Stark shift of cyclohepta-2,4,6-trien-1-one at 5 kV/cm

Treat cyclohepta-2,4,6-trien-1-one (SMILES O=c1cccccc1) as a rigid rotor with principal axes a, b and c, ignoring nuclear spin. Its calculated dipole (B3LYP/def2-SVPD) is 4.73 D along the a axis. With no angular momentum about the field, a state is a function of the field's direction n = (x, y, z) in the frame (a, b, c). In GHz, with its rounded rotational constants, a coupling of 0.5034 per D·kV/cm and L = −i n×∇ on the unit sphere,

H = 3.72 L_x² + 2.01 L_y² + 1.3 L_z² − 11.9x.

Bound its lowest eigenvalue E, and how well 5 kV/cm orients the dipole. All claims are about this model, not about experiment.

Bounds, including derived ones and any figure marked "at least", are rounded outwards (lower ones down, upper ones up). Gaps and percentages come from the printed bounds.

The field term alone gives E ≥ −11.9. To use the kinetic energy, take Barta's bound E ≥ min Hψ/ψ with ψ = exp(k·n). The linear part of this local energy is (3.31k_x − 11.9)x, when k_y = k_z = 0, and the rest is −3.72(n×k)_x² − 2.01(n×k)_y² − 1.3(n×k)_z². Cancelling the linear part, with k ≈ (3.6, 0, 0), proves E ≥ −26.0, worse than before. The better choice k = (1.5, 0, 0) has

Hψ/ψ ≈ −6.935x − 2.925y² − 4.5225z².

Add 4.523(x² + y² + z² − 1), which is zero, and complete the squares:

4.523(x − 0.7666)² + 1.598y² + 0.0005z² − 7.1813.

Done in exact fractions, this gives E ≥ −7.182.

From above, k = (1.9, 0, 0) has |⟨n⟩| = coth 2|k| − 1/(2|k|) = 0.737844, with |k| = 1.90000, and energy (0.737844/1.90000)(1.655·1.9² − 11.9·1.9). Hence E ≤ −6.460.

For a convergent ladder, keep the spherical harmonics up to J, and within the rest replace the field term by its minimum, −11.9. That lowers H and leaves only shell J + 1 coupled; higher shells lie above 1.3(J + 2)(J + 3) − 11.9. At J = 0 the coupled levels solve E = −11.9²/[3(−8.59 − E)], the rest of shell 1 lies at −6.88 and −6.17, and the bound is the least of all these.

J | lower | Ritz (upper) | gap/|E| | time
0 | −13 | 0 | 200% | 4 ms
1 | −8.4 | −5.4 | 46% | 3 ms
2 | −6.59 | −6.39 | 3.1% | 4 ms
3 | −6.4951 | −6.4892 | 0.091% | 5 ms
4 | −6.493236 | −6.493142 | 0.0014% | 7 ms
5 | −6.4932148 | −6.4932138 | 1.5×10⁻⁵% | 7 ms
6 | −6.4932146 | −6.4932145 | 1.5×10⁻⁶% | 8 ms

So the exponentials miss E by 11% from below and 0.51% from above, and the ladder passes them at J = 2 and J = 3. Second-order perturbation theory, −(11.9²/3.31)/3 = −14.26, is too low by at least 7.7. Harmonic libration about the field, with quanta 5.562 and 6.917, gives half their sum less 11.9, or −5.661, too high by at least 0.83.

E is concave in the field, and its slope against the relative field is −11.9⟨cos⟩, for the angle between dipole and field. At 4.95 and 5.05 kV/cm it is at least −6.40583 and −6.58077, against at most −6.49321 midway. So (−6.40583 + 6.49321)/0.01 ≤ 11.9⟨cos⟩ ≤ (−6.49321 + 6.58077)/0.01, and for cyclohepta-2,4,6-trien-1-one ⟨cos⟩ lies in [0.7342, 0.7358]. The next eigenvalue of this H, 3.31 above E without a field, lies in [1.345450, 1.345451] by the last row's matrices, which is 7.83866 to 7.83867 above it.

Gaps and ratios use the printed bounds unless stated. Intermediate decimals and uncertified values are each rounded from full precision. The comparisons with E use the table's best bounds, which are tighter than the worked exponentials'.